One electron on the bare nuclei of CH₃Cl₂N (SMILES NC(Cl)Cl)

The 7 nuclei of CH₃Cl₂N are fixed by this idealized Z-matrix, in bohr and degrees:
N1
C2 N1 2.75
Cl3 C2 3.3 N1 105
Cl4 C2 3.3 N1 106 Cl3 120
H5 N1 1.9 C2 106 Cl3 −65
H6 N1 1.9 C2 107 Cl3 45
H7 C2 2.05 N1 112 H5 175
One nonrelativistic electron in ℝ³ has H = −½Δ − Σ Zᵢ/rᵢ in atomic units. We enclose the deepest levels of this ion, CH₃Cl₂N⁴⁹⁺.

Bounds are rounded outwards (lower ones down, upper ones up). Percentages come from the printed numbers.

Near a nucleus Z, the other 6 attract by Φ + U₁ + U₂ + …, where the multipole Uₗ has the angular mean square (Mₗrˡ)²/(2l+1), so M₁ is the field. Its 1s level should be near e = −Z²/2 − Φ. Distances are shown rounded, but all sums use them unrounded.
Cl3: Φ = 7/4.81 + 6/3.3 + 17/5.51 + 1/5.06 + 1/4.75 + 1/4.45 ≈ 6.992, so e ≈ −151.492. The fields, 0.56 from Cl4, 0.55 from C2, 0.30 from N1, 0.050 from H7 and 2 more, combine to M₁ = 1.40; M₂ = 0.277 and M₃ = 0.059.
Cl4: Φ = 7/4.84 + 6/3.3 + 17/5.51 + 1/4.92 + 1/6.50 + 1/4.44 ≈ 6.932, so e ≈ −151.432. The fields, 0.56 from Cl3, 0.55 from C2, 0.30 from N1, 0.051 from H7 and 2 more, combine to M₁ = 1.39; M₂ = 0.279 and M₃ = 0.060.

Cutting space into disjoint balls and their exterior, with Neumann conditions, lowers every level. For a nucleus alone in a ball of radius d, the slopes of hydrogen's regular s and p solutions at Zd give floors, in units of Z²: Cl (d = 0.9) has its first two levels above −0.501×289 and −0.126×289; N (d = 0.7) has no level under −0.508×49; C (d = 0.7) has no level under −0.522×36; H (d = 0.5) has no level under −3.056. In Cl3's ball the others attract by at most Σ Z/(distance − 0.9) ≈ 7/3.91 + 6/2.4 + 17/4.61 + 1/4.16 + 1/3.85 + 1/3.55, which rounds up to 8.8. The exterior's potential is harmonic, so it is lowest on some ball's surface. For each ball, here are that attraction, the floors under its first two levels, and the floor under the potential on its surface.
ball | others | first | second | surface
N1 | 13.2 | −38.1 | – | −23.2
C2 | 17.9 | −36.7 | – | −26.5
Cl3 | 8.8 | −153.6 | −45.3 | −27.7
Cl4 | 8.7 | −153.5 | −45.2 | −27.6
H5 (the worst H) | 15.1 | −18.2 | – | −17.1
So at most 2 levels lie under ρ = −45.3, set by Cl3's second level, and the ground energy is at least −153.6, against −1250 for the united atom. The balls tried give no ρ a full hartree above the 1s levels of C and N, so those aren't enclosed.

With that count, Temple's lower bound lies about σ²/(−45.3 − e) under the energy of a trial function with variance σ². A plain 1s has σ² ≈ M₁²/Z² + 9M₂²/2Z⁴ + 45M₃²/Z⁶. The factor 1 + Σ Uₗ(1/(lZ²) + r/((l+1)Z)), over l ≤ L, cancels those multipoles and gains about 9M₁²/4Z⁴ + 15M₂²/2Z⁶ + 525M₃²/8Z⁸.
Cl3: σ² ≈ 1.40²/289 + 0.277²/18560 + 0.059²/536390 ≈ 0.0068, and with every remainder bounded it is at most 0.0068, costing 0.0068/106 = 6.4×10⁻⁵. Polarizing gains 5.3×10⁻⁵ + 2.4×10⁻⁸ + 3.3×10⁻¹¹, and leaves σ² ≤ 4.6×10⁻⁶, 2.8×10⁻⁸, 2.0×10⁻⁸ for L = 1, 2, 3.
Cl4: σ² ≈ 1.39²/289 + 0.279²/18560 + 0.060²/536390 ≈ 0.0067, and with every remainder bounded it is at most 0.0068, costing 0.0068/106 = 6.4×10⁻⁵. Polarizing gains 5.2×10⁻⁵ + 2.4×10⁻⁸ + 3.4×10⁻¹¹, and leaves σ² ≤ 4.6×10⁻⁶, 2.8×10⁻⁸, 2.0×10⁻⁸ for L = 1, 2, 3.

Lehmann's method treats the 2 functions together: if (H−λ)(H−ρ) is negative on the span of m of them, m levels lie between λ and ρ. Terms between sites are bounded by Cauchy–Schwarz. This and Ritz's upper bounds take 0.2 s of interval arithmetic. The table has each level's enclosure without polarization, its widths before rounding as L grows, and the best enclosure.
level | near | L=0 | widths at L=1, 2, 3 | best | width/Φ
1 | Cl3 | [−151.492121, −151.492056] | 4×10⁻⁸, 2×10⁻¹⁰, 2×10⁻¹⁰ | [−151.492109379, −151.492109378] | 1×10⁻⁸%
2 | Cl4 | [−151.432089, −151.432024] | 4×10⁻⁸, 2×10⁻¹⁰, 2×10⁻¹⁰ | [−151.432076699, −151.432076698] | 1×10⁻⁸%

The Cl levels spread over at least 0.0600, from Cl3 up to Cl4. To more digits Cl3's e is in [−151.4920568, −151.4920567], so level 1 lies between 5.25×10⁻⁵ and 5.27×10⁻⁵ below it. The balls' −153.6 was 1.4% too low.